Squares of spin sums for a Heisenberg magnet on an octahedron

Site i has spin sᵢ and spin vector Sᵢ (ħ = 1). Enclose the lowest eigenvalue E₀ of
  (a) H = S₁·S₂ + S₁·S₃ + S₁·S₄ + S₁·S₅ + S₂·S₃ + S₂·S₄ + S₂·S₆ + S₃·S₅ + S₃·S₆ + S₄·S₅ + S₄·S₆ + S₅·S₆, with all spins 1
  (b) H = S₁·S₂ + S₁·S₃ + S₁·S₄ + S₁·S₅ + S₂·S₃ + S₂·S₄ + S₂·S₆ + S₃·S₅ + S₃·S₆ + S₄·S₅ + S₄·S₆ + S₅·S₆, with all spins 7/2

(a) Each Sᵢ² is a number, so any diagonal may be added to the matrix of couplings. The diagonal (2, 2, 2, 2, 2, 2) makes it positive semidefinite:
  2H + 2S₁² + 2S₂² + 2S₃² + 2S₄² + 2S₅² + 2S₆² = (1/2)(2S₁ + S₂ + S₃ + S₄ + S₅)² + (1/2)(S₂ + S₃ + S₄ + S₅ + 2S₆)² + (S₂ − S₅)² + (S₃ − S₄)².
So E₀ ≥ −[2·2 + 2·2 + 2·2 + 2·2 + 2·2 + 2·2]/2 = −12. Not every square can vanish:
  (2S₁ + S₂ + S₃ + S₄ + S₅)² ≥ 2. With A = S₁ and B = S₂ + S₃ + S₄ + S₅ it equals 2(A + B)² + 2A² − B², which is least when A + B, A and B have the spins 0, 1 and 1.
  (S₂ + S₃ + S₄ + S₅ + 2S₆)² ≥ 2. With A = S₂ + S₃ + S₄ + S₅ and B = S₆ it equals 2(A + B)² − A² + 2B², which is least when the spins are 0, 1 and 1.
  (S₂ − S₅)² ≥ 2. With A = S₂ and B = S₅ it equals −(A + B)² + 2A² + 2B², which is least when the spins are 2, 1 and 1.
  (S₃ − S₄)² ≥ 2. With A = S₃ and B = S₄ it equals −(A + B)² + 2A² + 2B², which is least when the spins are 2, 1 and 1.
This adds [(1/2)·2 + (1/2)·2 + 2 + 2]/2, and E₀ ≥ −9.

For an upper bound, take coherent spins in a plane, with sites 1 to 6 at 0°, 240°, 120°, 120°, 240°, 0°. Each bond gives its coupling times sᵢsⱼ times a cosine. Leaving out any zeros, ⟨H⟩ = −1/2 − 1/2 − 1/2 − 1/2 − 1/2 − 1/2 − 1/2 − 1/2 − 1/2 − 1/2 − 1/2 − 1/2 = −6. For classical vectors of lengths sᵢ the same identity gives H ≥ −6, so this is a classical ground state.

To do better, take the state with
  S₁ + S₆ (spin 2) and S₃ + S₅ (spin 2) coupled to spin 0, with scalar product −6
  the singlet S₂·S₄ = −2
In a group of sites at its largest spin p, Sᵢ acts as sᵢ/p times the group's spin, and an inner bond gives sᵢsⱼ. A bond between separate factors of the state gives ⟨Sᵢᶻ⟩⟨Sⱼᶻ⟩. This gives ⟨H⟩ = −3/2 − 3/2 − 2 + 1 − 3/2 − 3/2 = −7.

Hence −9 ≤ E₀ ≤ −7, a gap of 29% of the trial energy's depth below the spectrum's mean (at 0). Numerically (uncertified) E₀ ≈ −9.0000, so the upper bound has all of the slack.

(b) The diagonal (2, 2, 2, 2, 2, 2) makes the couplings positive semidefinite:
  2H + 2S₁² + 2S₂² + 2S₃² + 2S₄² + 2S₅² + 2S₆² = (1/2)(2S₁ + S₂ + S₃ + S₄ + S₅)² + (1/2)(S₂ + S₃ + S₄ + S₅ + 2S₆)² + (S₂ − S₅)² + (S₃ − S₄)².
So E₀ ≥ −[2·(63/4) + 2·(63/4) + 2·(63/4) + 2·(63/4) + 2·(63/4) + 2·(63/4)]/2 = −189/2 = −94.5. Also
  (2S₁ + S₂ + S₃ + S₄ + S₅)² ≥ 7. With A = S₁ and B = S₂ + S₃ + S₄ + S₅ it equals 2(A + B)² + 2A² − B², which is least when the spins are 5/2, 7/2 and 6.
  (S₂ + S₃ + S₄ + S₅ + 2S₆)² ≥ 7. With A = S₂ + S₃ + S₄ + S₅ and B = S₆ it equals 2(A + B)² − A² + 2B², which is least when the spins are 5/2, 6 and 7/2.
  (S₂ − S₅)² ≥ 7. With A = S₂ and B = S₅ it equals −(A + B)² + 2A² + 2B², which is least when the spins are 7, 7/2 and 7/2.
  (S₃ − S₄)² ≥ 7. With A = S₃ and B = S₄ it equals −(A + B)² + 2A² + 2B², which is least when the spins are 7, 7/2 and 7/2.
This adds [(1/2)·7 + (1/2)·7 + 7 + 7]/2, and E₀ ≥ −84.

For an upper bound, take coherent spins in a plane, with sites 1 to 6 at 0°, 240°, 120°, 120°, 240°, 0°. Then ⟨H⟩ = (49/4)·(−1/2) + (49/4)·(−1/2) + (49/4)·(−1/2) + (49/4)·(−1/2) + (49/4)·(−1/2) + (49/4)·(−1/2) + (49/4)·(−1/2) + (49/4)·(−1/2) + (49/4)·(−1/2) + (49/4)·(−1/2) + (49/4)·(−1/2) + (49/4)·(−1/2) = −147/2 = −73.5. For classical vectors the same identity gives H ≥ −147/2, so this is a classical ground state.

Hence −84 ≤ E₀ ≤ −73.5, a gap of 14% of the trial energy's depth below the spectrum's mean (at 0).